Thermal magnetization of the spin-½ Heisenberg antiferromagnet in a field on the comb at T = 8

The infinite comb has sites A and B in each cell (x). With a bare letter meaning cell 0, the bonds of type 1 are the translates of A–A(1); those of type 2 are the translates of A–B. Each site has Pauli matrices σ = (X, Y, Z), and H is the sum of σᵢ·σⱼ over bonds of type 1, 2 σᵢ·σⱼ over bonds of type 2 and −4 Zᵢ over sites. Bound ⟨Z₁⟩, where spin 1 is on A, in any equilibrium state at temperature T = 8 that has all of H's symmetries.

Bounds are rounded outwards (lower ones down, upper ones up), unless marked "about". Gaps come from the printed numbers.

In equilibrium no local operator a can lower the free energy, which gives the energy–entropy balance ⟨a†[H,a]⟩/T ≥ ⟨a†a⟩ ln(⟨a†a⟩/⟨aa†⟩). The right side is convex, and so at least its tangent (1 + t)⟨a†a⟩ − c⟨aa†⟩ whenever c ≥ eᵗ.

Number the nearby sites 2 = B, 3 = A(1), 4 = A(−1). Then [H, X₁] = −2iZ₁Y₃ − 2iZ₁Y₄ + 2iY₁Z₃ + 2iY₁Z₄ − 4iZ₁Y₂ + 4iY₁Z₂ − 8iY₁ and [H, Z₁] = −2iY₁X₃ − 2iY₁X₄ + 2iX₁Y₃ + 2iX₁Y₄ − 4iY₁X₂ + 4iX₁Y₂, and so on. Symmetry, with complex conjugation, reduces the averages needed below to m₁ = ⟨Z₁⟩, m₂ = ⟨X₁X₂⟩, m₃ = ⟨Z₂⟩, m₄ = ⟨Z₁Z₂⟩, m₅ = ⟨Z₁X₂X₃⟩, m₆ = ⟨X₁X₂Z₃⟩, m₇ = ⟨X₁X₃⟩, m₈ = ⟨Z₁Z₃⟩, m₉ = ⟨X₁Z₂X₃⟩, m₁₀ = ⟨Z₁Z₂Z₃⟩ and m₁₁ = ⟨Z₂Z₃⟩. Each inequality is scaled to whole numbers.

For a lower bound:
a = X₂ − X₁Z₂ − iY₁Z₂ has ⟨a†a⟩ = 3 − 2m₁ − 2m₂, ⟨aa†⟩ = 3 + 2m₁ + 2m₂ and ⟨a†[H,a]⟩ = −8 + 20m₁ − 4m₂ + 12m₃ − 12m₄ + 4m₅ − 4m₆ − 8m₇ − 8m₈, and with t = 1/2, c = 5/3 gives −3 + 53m₁ + 35m₂ + 9m₃ − 9m₄ + 3m₅ − 3m₆ − 6m₇ − 6m₈ ≥ 0.
a = X₁ + X₁Z₂ + iY₁ + iY₁Z₂ has ⟨a†a⟩ = 4 − 4m₁ + 4m₃ − 4m₄, ⟨aa†⟩ = 4 + 4m₁ + 4m₃ + 4m₄ and ⟨a†[H,a]⟩ = −16 + 32m₁ − 32m₂ − 16m₃ + 16m₄ − 16m₇ − 16m₈ − 16m₉ − 16m₁₀ + 16m₁₁, and with t = 1/2, c = 5/3 gives −2 + 25m₁ − 6m₂ − 2m₃ + 22m₄ − 3m₇ − 3m₈ − 3m₉ − 3m₁₀ + 3m₁₁ ≥ 0.
a = X₁X₂ − iX₁Y₂ + iY₁X₂ + Y₁Y₂ has ⟨a†a⟩ = 4 − 4m₁ + 4m₃ − 4m₄, ⟨aa†⟩ = 4 + 4m₁ − 4m₃ − 4m₄ and ⟨a†[H,a]⟩ = 16m₁ − 32m₂ − 16m₇ − 16m₈ − 16m₉ − 16m₁₀ + 16m₁₁, and with t = 1, c = 11/4 gives 3 + 21m₁ − 4m₂ − 19m₃ − 3m₄ − 2m₇ − 2m₈ − 2m₉ − 2m₁₀ + 2m₁₁ ≥ 0.
a = X₁X₂ + iX₁Y₂ + iY₁X₂ − Y₁Y₂ has ⟨a†a⟩ = 4 − 4m₁ − 4m₃ + 4m₄, ⟨aa†⟩ = 4 + 4m₁ + 4m₃ + 4m₄ and ⟨a†[H,a]⟩ = −64 + 80m₁ + 64m₃ − 64m₄ − 16m₇ − 16m₈ + 16m₉ + 16m₁₀ − 16m₁₁, and with t = −1, c = 3/8 gives −13 + 23m₁ + 19m₃ − 13m₄ − 4m₇ − 4m₈ + 4m₉ + 4m₁₀ − 4m₁₁ ≥ 0.
The positive operator (1 + Z₃)(1 + Z₁) gives 1 + 2m₁ + m₈ ≥ 0.
Added with weights 1, 4, 5, 5, 46, these make −15 + 465m₁ − 9m₂ + m₃ − m₄ + 3m₅ − 3m₆ − 48m₇ − 2m₈ − 2m₉ − 2m₁₀ + 2m₁₁ ≥ 0. As no m exceeds 1 in size, m₁ ≥ −58/465, about −0.125.

For an upper bound:
a = X₁X₂ + iX₁Y₂ − iY₁X₂ + Y₁Y₂ has ⟨a†a⟩ = 4 + 4m₁ − 4m₃ − 4m₄, ⟨aa†⟩ = 4 − 4m₁ + 4m₃ − 4m₄ and ⟨a†[H,a]⟩ = −16m₁ − 32m₂ − 16m₇ − 16m₈ + 16m₉ + 16m₁₀ + 16m₁₁, and with t = 1/2, c = 5/3 gives 1 − 22m₁ − 6m₂ + 19m₃ − m₄ − 3m₇ − 3m₈ + 3m₉ + 3m₁₀ + 3m₁₁ ≥ 0.
a = X₁ + X₁Z₂ − iY₁ − iY₁Z₂ has ⟨a†a⟩ = 4 + 4m₁ + 4m₃ + 4m₄, ⟨aa†⟩ = 4 − 4m₁ + 4m₃ − 4m₄ and ⟨a†[H,a]⟩ = 16 + 16m₃ + 16m₄ − 16m₇ − 16m₈ − 16m₉ − 16m₁₀ − 16m₁₁, and with t = 1/2, c = 5/3 gives 4 − 19m₁ + 4m₃ − 16m₄ − 3m₇ − 3m₈ − 3m₉ − 3m₁₀ − 3m₁₁ ≥ 0.
a = X₂ − iY₂ + X₁ − iY₁ has ⟨a†a⟩ = 4 + 2m₁ + 4m₂ + 2m₃, ⟨aa†⟩ = 4 − 2m₁ + 4m₂ − 2m₃ and ⟨a†[H,a]⟩ = 32 + 8m₁ + 32m₂ + 16m₃ + 8m₅ − 8m₆ − 8m₇ − 8m₈, and with t = 1, c = 11/4 gives 14 − 17m₁ + 14m₂ − 15m₃ + 2m₅ − 2m₆ − 2m₇ − 2m₈ ≥ 0.
a = X₁X₂ − iX₁Y₂ − iY₁X₂ − Y₁Y₂ has ⟨a†a⟩ = 4 + 4m₁ + 4m₃ + 4m₄, ⟨aa†⟩ = 4 − 4m₁ − 4m₃ + 4m₄ and ⟨a†[H,a]⟩ = 64 + 48m₁ + 64m₃ + 64m₄ − 16m₇ − 16m₈ − 16m₉ − 16m₁₀ − 16m₁₁, and with t = 2, c = 15/2 gives 13 − 18m₁ − 17m₃ + 13m₄ − m₇ − m₈ − m₉ − m₁₀ − m₁₁ ≥ 0.
The positive operator (1 − Z₃)(1 − Z₁) gives 1 − 2m₁ + m₈ ≥ 0.
Added with weights 9, 6, 4, 8, 61, these make 254 − 646m₁ + 2m₂ − m₃ − m₄ + 8m₅ − 8m₆ − 61m₇ + m₉ + m₁₀ + m₁₁ ≥ 0. As no m exceeds 1 in size, m₁ ≤ 169/323, about 0.523.

Imposing this for every a on k connected sites, at 12 equally spaced t up to ±1.375, with stationarity and positive density matrices on k + 1 sites, is a semidefinite program. Gaps are relative to a 14-site cluster's uncertified 0.27.
k | shapes of k sites | unknown averages | m₁ ≥ | m₁ ≤ | gap | time
1 | 2 | 6 | −0.201 | 0.553 | 279% | 0.1 s
2 | 2 | 17 | 0.146 | 0.370 | 83% | 0.3 s
3 | 2 | 79 | 0.229 | 0.309 | 30% | 3 s

At k = 3, the range is [−1.000, 1.000] without the balance inequalities, [0.196, 0.409] with only the negative t, [0.189, 0.314] with only the positive t, and [0.224, 0.316] with four t up to ±1.125. Leaving out stationarity gives [0.204, 0.335]. At other temperatures, with the t spaced to suit, it is [0.105, 0.113] at T = 32, [0.174, 0.200] at T = 16, [0.192, 0.389] at T = 4 and [0.091, 0.409] at T = 2.